Closed-form bounds for a C₂₄H₁₈ hydrocarbon with four hexagons in the Hubbard model

The molecule is C₂₄H₁₈, with the SMILES C=Cc1ccc(C=Cc2cccc3cc4ccccc4cc23)cc1. Its 24 carbons, numbered in that order, have one π orbital each, and the 27 bonds are 1–2–…–22, 23–24, 3–24, 6–23, 9–22, 13–22 and 15–20. The Hamiltonian is H = −t Σ hᵢⱼ + U Σ nᵢ↑nᵢ↓, where hᵢⱼ = Σσ (c†ᵢσ cⱼσ + h.c.) hops along a bond. Here t = 1 and U = 6, so energies are in units of t.

We bracket E₀, the lowest energy of this finite lattice model with 24 π electrons, from the bond graph and its spectrum. Working figures are rounded, while bounds come from interval arithmetic.

Bounds are rounded outwards (lower ones down, upper ones up), and working figures to the nearest. Gaps and percentages come from the printed bounds, and a percentage after “at least” is rounded down.

The graph is bipartite, with the 12 atoms 1, 3, 5, 7, 9, 11, 13, 15, 17, 19, 21 and 23 on one sublattice and 12 on the other, so by Lieb's theorem the ground state has spin 0. Its adjacency matrix A has no zero eigenvalues, and the eigenvalues are ±x, where y = x² solves y¹² − 27y¹¹ + 314y¹⁰ − … + 64 = 0. So x = 2.4506, 2.2251, 2.0643, 1.7176, 1.4851, 1.4142, 1.1836, 1 (twice), 0.8805, 0.5895 and 0.3207. Dropping the repulsion gives E₀ ≥ −2Σx ≥ −32.663.

Langer and Mattis's bound splits H − 36 by spin, into two copies of Tσ + 1.5Σsᵢ(nᵢσ − ½), where Tσ is one spin's hopping and sᵢ = 2nᵢ,−σ − 1 = ±1 is conserved. With s the diagonal matrix of those signs, each is at least −½tr√(A² + 2.25 − 1.5(As + sA)). Changing sign on one sublattice reverses only the last term, so by concavity it can be dropped:
E₀ ≥ 36 − tr√(A² + 2.25) ≈ 36 − 2(2.8732 + 2.6835 + 2.5517 + 2.2804 + 2.1108 + 2.0615 + 1.9107 + 2×1.8028 + 1.7393 + 1.6117 + 1.5339) = −13.9246, and the certified bound is E₀ ≥ −13.925.

Counting closed walks avoids the eigenvalues. From tr A² = 54, Jensen's inequality gives E₀ ≥ 36 − 24√(9/4 + 2.25) ≥ −14.912. The graph has 27 bonds, 37 two-bond paths, 50 three-bond paths, seven three-armed stars and four 6-cycles, so tr A⁴ = 2×27 + 4×37 = 202 and tr A⁶ = 2×27 + 12×37 + 6×50 + 12×7 + 12×4 = 930. The Gauss rule with these moments of y = x² has nodes at the roots of 483y² − 2853y + 2354, 0.9915 and 4.9153, with weights 16.3025 and 7.6975. It can only overestimate √(y + 2.25), whose fourth derivative is negative, so E₀ ≥ −13.957, which recovers 97% of the 0.987 that Jensen lost.

For upper bounds, let the two spins fill the negative levels of −A with opposite staggered potentials ±Δ. At Δ = 2.6, with ω = √(x² + Δ²), each eigenvalue ±x contributes −x²/ω to the hopping energy and Δ/ω to the total staggered moment.

x | eigenvalues | ω | x²/ω | Δ/ω
2.4506 | 2 | 3.5729 | 1.6808 | 0.7277
2.2251 | 2 | 3.4221 | 1.4468 | 0.7598
2.0643 | 2 | 3.3198 | 1.2836 | 0.7832
1.7176 | 2 | 3.1161 | 0.9467 | 0.8344
1.4851 | 2 | 2.9942 | 0.7366 | 0.8683
1.4142 | 2 | 2.9597 | 0.6757 | 0.8785
1.1836 | 2 | 2.8567 | 0.4904 | 0.9101
1.0000 | 4 | 2.7857 | 0.3590 | 0.9333
0.8805 | 2 | 2.7450 | 0.2824 | 0.9472
0.5895 | 2 | 2.6660 | 0.1303 | 0.9752
0.3207 | 2 | 2.6197 | 0.0393 | 0.9925

The hopping energy is −16.8612, and the moment per atom is m = 0.87863. Each atom's double occupancy is (1 − mᵢ²)/4, and uneven moments only lower the total, so this spin-density wave's repulsion is at most 36(1 − m²) ≈ 8.2083, and E₀ ≤ −8.652. A self-consistent unrestricted determinant reaches −8.675, with |n↑ − n↓| = 0.94 (1), 0.89 (2, 4, 5, 7, 8, 10, 11, 12, 14, 16, 17, 18, 19, 21, 23, 24) and 0.84 (3, 6, 9, 13, 15, 20, 22) on the atoms in brackets.

A product of singlets puts the six-electron ground state on the hexagons {3, 4, 5, 6, 23, 24}, {9, 10, 11, 12, 13, 22} and {15, 16, 17, 18, 19, 20} (at most −2.6485 each) and the two-electron one on 1–2 and 7–8 (3 − √13 = −0.6056 each), and leaves one electron on each of atoms 14 and 21. The other seven bonds average to zero, so E₀ ≤ −9.156.

With the product of singlets, −13.925 ≤ E₀ ≤ −9.156, a gap of 52% of that state's binding energy from separate atoms. A matrix-product state of bond dimension 200 reaches −11.096, so at least 40% of that gap is on the upper side. The ground state is also a trial state at any other U′, with energy E₀ + (U′ − 6)D, where D = Σ⟨nᵢ↑nᵢ↓⟩. Langer and Mattis's bound is −21.642 at U′ = 2.5 and −7.448 at U′ = 13.5, so (−7.448 + 11.096)/7.5 ≤ D ≤ (−11.096 + 21.642)/3.5. The mean double occupancy D/24 therefore lies between 0.020 and 0.126.